From DQG towards DQG+T1+T2, one inequality at a time: H₂GeBH, (6e, 7o)

The model geometry is Cs, with these bond lengths in Å: B–Ge 1.90; B–H1 1.19; Ge–H2, Ge–H3 1.53. Angles: H2–Ge–B 115°, H1–B–Ge 159°. Dihedral: H2–Ge–B–H1 114°. H is the Coulomb Hamiltonian of 6 electrons in the 7 natural orbitals of a ¹A′ CASSCF/cc-pVDZ solution, with 17 inner orbitals (13 a′, 4 a″) kept full. This finite model is defined by its integrals in double precision, and its lower bounds say nothing about the continuum.

Orbitals (Cs labels; main atomic weights; outer means beyond the valence shells):
1 (a′): σ(Ge–H); H2/H3 1s 48%, Ge 4p 26%
2 (a″): σ(Ge–H); H2/H3 1s 55%, Ge 4p 43%
3 (a′): π(B–Ge); Ge 4p 49%, B 2p 39%
4 (a′): π*(B–Ge); B 2p 51%, Ge 4p 36%
5 (a′): σ*(Ge–H); H2/H3 1s 44%, Ge 4s 25%
6 (a″): σ*(Ge–H); Ge 4p 47%, H2/H3 1s 41%
7 (a″): outer Ge d

The determinant Φ with occupations |2220000⟩ lies at −2101.6441 hartree. E is H's lowest singlet eigenvalue, in millihartree (mEh) from there, and −E will be called the correlation energy. Starting from the DQG lower bound, how much does each short violated inequality of type T1 or T2 buy?

Energy bounds are rounded outwards (lower ones down, upper ones up). The gaps and percentages that follow come from the printed numbers.

⟨H⟩ is linear in the one- and two-electron density matrices (the moments), so its minimum under conditions that every state obeys is a lower bound, here certified in interval arithmetic. The minimizing moments are called the optimum. With annihilators a, occupations n = a†a and their total N, ⟨B†B⟩ ≥ 0 for any linear combination B of monomials aa (D), a†a† (Q) or a†a (G). For aaa (T1) or a†aa (T2), the three-electron terms cancel in ⟨B†B + BB†⟩ ≥ 0. The moments are spin-invariant, and obey the sum rules ⟨X(N − 6)⟩ = ⟨XS_z⟩ = 0 for X = 1 or a†a.

Full CI (254 ¹A′ functions) gives a state Ψ with the leading weights |2220000⟩ 0.900, |2202000⟩ 0.070, |1120110⟩ 0.0082, |2020200⟩ 0.0035, |2020020⟩ 0.0034, |0220200⟩ 0.0029 and occupations 1.978, 1.967, 1.851, 0.150, 0.027, 0.021, 0.006. Ψ proves E ≤ −67.7834 and is numerically exact, so a lower bound's gap to that is its own slack. DQG gives E ≥ −74.64, a gap of 10% of the correlation energy, and DQG+T1+T2 gives E ≥ −67.8851 (0.15%, in 2.7 s). Each step below finds a few monomials that expose a violation in the last optimum, imposes the condition on all their combinations (a small block of its matrix), and minimizes again. Progress is given as a share of the way from DQG to DQG+T1+T2. Moments are uncertified, and those of the DQG optimum include the occupations 1.973, 1.965, 1.842, 0.154, 0.030, 0.025, 0.011.

Step 1. The optimum violates T2 on orbitals 1 [σ(Ge–H)], 3 [π(B–Ge)] and 5 [σ*(Ge–H)]. Take B₁ = a†₁↓a₅↓a₃↑ and B₂ = a†₃↓a₅↓a₁↑ (braces are anticommutators).
rounded mean of | Ψ | DQG
{B₁†, B₁} = (1−n₁↓)n₃↑n₅↓ + n₁↓(1−n₃↑)(1−n₅↓) = n₁↓ − n₁↓n₃↑ − n₁↓n₅↓ + n₃↑n₅↓ | 0.0774 | 0.0754
{B₂†, B₂} = n₁↑(1−n₃↓)n₅↓ + (1−n₁↑)n₃↓(1−n₅↓) | 0.0055 | 0.0004
{B₁†, B₂} = −[n₅↓ + (1−n₅↓)]a†₃↑a†₃↓a₁↓a₁↑ = −a†₃↑a†₃↓a₁↓a₁↑ | −0.0042 | −0.0112
In the last column the cross term's size exceeds the Cauchy–Schwarz limit √(0.0754×0.0004) = 0.0055. For B = B₁ + 5B₂, ⟨B†B + BB†⟩ = 0.0754 + 25×0.0004 − 10×0.0112 = −0.0266, against 0.1729 in Ψ. Then E ≥ −74.64, with no visible gain.

Step 2. The optimum violates T1 on orbitals 1, 2 [σ(Ge–H)] and 5 [σ*(Ge–H)]. Take B₁ = a₅↑a₂↓a₂↑ and B₂ = a₅↑a₁↓a₁↑.
rounded mean of | Ψ | after step 1
{B₁†, B₁} = n₂↑n₂↓n₅↑ + (1−n₂↑)(1−n₂↓)(1−n₅↑) = 1 − n₂↑ − n₂↓ − n₅↑ + n₂↑n₂↓ + n₂↑n₅↑ + n₂↓n₅↑ | 0.0088 | 0.0082
{B₂†, B₂} = n₁↑n₁↓n₅↑ + (1−n₁↑)(1−n₁↓)(1−n₅↑) | 0.0067 | 0.0038
{B₁†, B₂} = [n₅↑ + (1−n₅↑)]a†₂↑a†₂↓a₁↓a₁↑ = a†₂↑a†₂↓a₁↓a₁↑ | 0.0065 | 0.0069
In the last column the cross term's size exceeds the Cauchy–Schwarz limit √(0.0082×0.0038) = 0.0056. For B = B₁ − B₂, ⟨B†B + BB†⟩ = 0.0082 + 0.0038 − 2×0.0069 = −0.0018, against 0.0025 in Ψ. Then E ≥ −74.59, up by 0.05, and 0.7% of the way.

Step 3. The optimum violates T1 on orbitals 1, 2 [σ(Ge–H)], 3 [π(B–Ge)], 4 [π*(B–Ge)] and 6 [σ*(Ge–H)]. Take B₁ = a₆↑a₃↑a₂↑ and B₂ = a₄↑a₃↑a₁↑.
rounded mean of | Ψ | after step 2
{B₁†, B₁} = n₂↑n₃↑n₆↑ + (1−n₂↑)(1−n₃↑)(1−n₆↑) = 1 − n₂↑ − n₃↑ − n₆↑ + n₂↑n₃↑ + n₂↑n₆↑ + n₃↑n₆↑ | 0.0048 | 0.0039
{B₂†, B₂} = n₁↑n₃↑n₄↑ + (1−n₁↑)(1−n₃↑)(1−n₄↑) | 0.0011 | 0.0001
{B₁†, B₂} = [n₃↑ + (1−n₃↑)]a†₂↑a†₆↑a₄↑a₁↑ = a†₂↑a†₆↑a₄↑a₁↑ | −0.0019 | −0.0028
In the last column the cross term's size exceeds the Cauchy–Schwarz limit √(0.0039×0.0001) = 0.0006. For B = B₁ + 2B₂, ⟨B†B + BB†⟩ = 0.0039 + 4×0.0001 − 4×0.0028 = −0.0069, against 0.0016 in Ψ. Then E ≥ −74.55, up by 0.04, and 1.3% of the way.

Step 4. The optimum violates T2 on orbitals 1, 2 [σ(Ge–H)] and 5, 6 [σ*(Ge–H)]. Take B₁ = a†₂↓a₆↓a₁↑ and B₂ = a†₁↓a₅↓a₁↑.
rounded mean of | Ψ | after step 3
{B₁†, B₁} = n₁↑(1−n₂↓)n₆↓ + (1−n₁↑)n₂↓(1−n₆↓) = n₂↓ − n₁↑n₂↓ + n₁↑n₆↓ − n₂↓n₆↓ | 0.0082 | 0.0084
{B₂†, B₂} = n₁↑(1−n₁↓)n₅↓ + (1−n₁↑)n₁↓(1−n₅↓) | 0.0055 | 0.0020
{B₁†, B₂} = −[n₁↑ + (1−n₁↑)]a†₁↓a†₆↓a₅↓a₂↓ = −a†₁↓a†₆↓a₅↓a₂↓ | 0.0055 | 0.0050
In the last column the cross term's size exceeds the Cauchy–Schwarz limit √(0.0084×0.0020) = 0.0041. For B = B₁ − 2B₂, ⟨B†B + BB†⟩ = 0.0084 + 4×0.0020 − 4×0.0050 = −0.0036, against 0.0082 in Ψ. Then E ≥ −74.50, up by 0.05, and 2.1% of the way.

Step 5. The optimum violates T1 on orbitals 1, 2 [σ(Ge–H)], 4 [π*(B–Ge)] and 5 [σ*(Ge–H)]. Take B₁ = a₅↑a₄↓a₄↑, B₂ = a₅↑a₂↓a₂↑ and B₃ = a₅↑a₁↓a₁↑.
rounded mean of | Ψ | after step 4
{B₁†, B₁} = n₄↑n₄↓n₅↑ + (1−n₄↑)(1−n₄↓)(1−n₅↑) = 1 − n₄↑ − n₄↓ − n₅↑ + n₄↑n₄↓ + n₄↑n₅↑ + n₄↓n₅↑ | 0.9116 | 0.9147
{B₂†, B₂} = n₂↑n₂↓n₅↑ + (1−n₂↑)(1−n₂↓)(1−n₅↑) | 0.0088 | 0.0088
{B₃†, B₃} = n₁↑n₁↓n₅↑ + (1−n₁↑)(1−n₁↓)(1−n₅↑) | 0.0067 | 0.0045
{B₁†, B₂} = [n₅↑ + (1−n₅↑)]a†₄↑a†₄↓a₂↓a₂↑ = a†₄↑a†₄↓a₂↓a₂↑ | −0.0100 | 0.0069
{B₁†, B₃} = [n₅↑ + (1−n₅↑)]a†₄↑a†₄↓a₁↓a₁↑ = a†₄↑a†₄↓a₁↓a₁↑ | −0.0143 | −0.0375
{B₂†, B₃} = [n₅↑ + (1−n₅↑)]a†₂↑a†₂↓a₁↓a₁↑ = a†₂↑a†₂↓a₁↓a₁↑ | 0.0065 | 0.0063
For B = B₁ − 9B₂ + 14B₃, the last column gives ⟨B†B + BB†⟩ = 0.9147 + 81×0.0088 + 196×0.0045 − 18×0.0069 − 28×0.0375 − 252×0.0063 = −0.2523, against 1.0792 in Ψ. Then E ≥ −74.39, up by 0.11, and 3.7% of the way.

Step 6. The optimum violates T2 on orbitals 3 [π(B–Ge)], 4 [π*(B–Ge)] and 5, 6 [σ*(Ge–H)]. Take B₁ = a†₆↓a₆↑a₃↑ and B₂ = a†₅↓a₄↑a₃↑.
rounded mean of | Ψ | after step 5
{B₁†, B₁} = n₃↑n₆↑(1−n₆↓) + (1−n₃↑)(1−n₆↑)n₆↓ = n₆↓ + n₃↑n₆↑ − n₃↑n₆↓ − n₆↑n₆↓ | 0.0052 | 0.0036
{B₂†, B₂} = n₃↑n₄↑(1−n₅↓) + (1−n₃↑)(1−n₄↑)n₅↓ | 0.0015 | 0.0009
{B₁†, B₂} = [n₃↑ + (1−n₃↑)]a†₅↓a†₆↑a₆↓a₄↑ = a†₅↓a†₆↑a₆↓a₄↑ | −0.0016 | −0.0025
In the last column the cross term's size exceeds the Cauchy–Schwarz limit √(0.0036×0.0009) = 0.0018. For B = B₁ + 2B₂, ⟨B†B + BB†⟩ = 0.0036 + 4×0.0009 − 4×0.0025 = −0.0028, against 0.0048 in Ψ. Then E ≥ −74.38, up by 0.01, and 3.8% of the way.

Step 7. The optimum violates T2 on orbitals 2 [σ(Ge–H)], 3 [π(B–Ge)], 5 [σ*(Ge–H)] and 7 [outer Ge d]. Take B₁ = a†₃↓a₇↑a₅↑ and B₂ = a†₇↓a₇↑a₂↑.
rounded mean of | Ψ | after step 6
{B₁†, B₁} = (1−n₃↓)n₅↑n₇↑ + n₃↓(1−n₅↑)(1−n₇↑) = n₃↓ − n₃↓n₅↑ − n₃↓n₇↑ + n₅↑n₇↑ | 0.9121 | 0.9117
{B₂†, B₂} = n₂↑n₇↑(1−n₇↓) + (1−n₂↑)(1−n₇↑)n₇↓ | 0.0004 | 0.0000
{B₁†, B₂} = −[n₇↑ + (1−n₇↑)]a†₅↑a†₇↓a₃↓a₂↑ = −a†₅↑a†₇↓a₃↓a₂↑ | −0.0065 | −0.0240
In the last column B₂ has a mean square of about zero, which by Cauchy–Schwarz leaves no room for such a cross term. For B = B₁ + 24B₂, ⟨B†B + BB†⟩ = 0.9117 + 576×0.0000 − 48×0.0240 = −0.2403, against 0.8305 in Ψ. Then E ≥ −74.34, up by 0.04, and 4.4% of the way.

Step 8. The optimum violates T2 on orbitals 2 [σ(Ge–H)], 3 [π(B–Ge)], 4 [π*(B–Ge)], 5 [σ*(Ge–H)] and 7 [outer Ge d]. Take B₁ = a†₇↓a₅↓a₄↑, B₂ = a†₂↓a₄↑a₃↓ and B₃ = a†₂↑a₄↑a₃↑.
rounded mean of | Ψ | after step 7
{B₁†, B₁} = n₄↑n₅↓(1−n₇↓) + (1−n₄↑)(1−n₅↓)n₇↓ = n₇↓ + n₄↑n₅↓ − n₄↑n₇↓ − n₅↓n₇↓ | 0.0040 | 0.0054
{B₂†, B₂} = (1−n₂↓)n₃↓n₄↑ + n₂↓(1−n₃↓)(1−n₄↑) | 0.0037 | 0.0028
{B₃†, B₃} = (1−n₂↑)n₃↑n₄↑ + n₂↑(1−n₃↑)(1−n₄↑) | 0.0024 | 0.0005
{B₁†, B₂} = −[n₄↑ + (1−n₄↑)]a†₂↓a†₅↓a₇↓a₃↓ = −a†₂↓a†₅↓a₇↓a₃↓ | −0.0002 | −0.0016
{B₁†, B₃} = −[n₄↑ + (1−n₄↑)]a†₂↑a†₅↓a₇↓a₃↑ = −a†₂↑a†₅↓a₇↓a₃↑ | −0.0002 | −0.0018
{B₂†, B₃} = −[n₄↑ + (1−n₄↑)]a†₂↑a†₃↓a₃↑a₂↓ = −a†₂↑a†₃↓a₃↑a₂↓ | 0.0002 | −0.0014
For B = B₁ + B₂ + 2B₃, the last column gives ⟨B†B + BB†⟩ = 0.0054 + 0.0028 + 4×0.0005 − 2×0.0016 − 4×0.0018 − 4×0.0014 = −0.0058, against 0.0169 in Ψ. Then E ≥ −74.32, up by 0.02, and 4.7% of the way.

Some later steps, taken in the same way:
step | type | the block's lowest eigenvalue | E ≥ | of the way | gap over −E
10 | T1 | −0.00089 | −74.29 | 5.2% | 9.6%
15 | T1 | −0.00071 | −74.13 | 7.6% | 9.4%
20 | T2 | −0.0012 | −74.03 | 9.0% | 9.2%
30 | T2 | −0.00045 | −73.86 | 12% | 9.0%
40 | T1 | −0.00048 | −73.67 | 14% | 8.7%

At step 10, withdrawing the block of step 1, 2, 3, 4, 5, 6, 7 or 8 would cost under 0.01, under 0.01, under 0.01, 0.05, 0.10, 0.02, 0.04 or 0.01 mEh. After step 40, the whole matrices still have an eigenvalue of −0.0053 in T1 and −0.0081 in T2.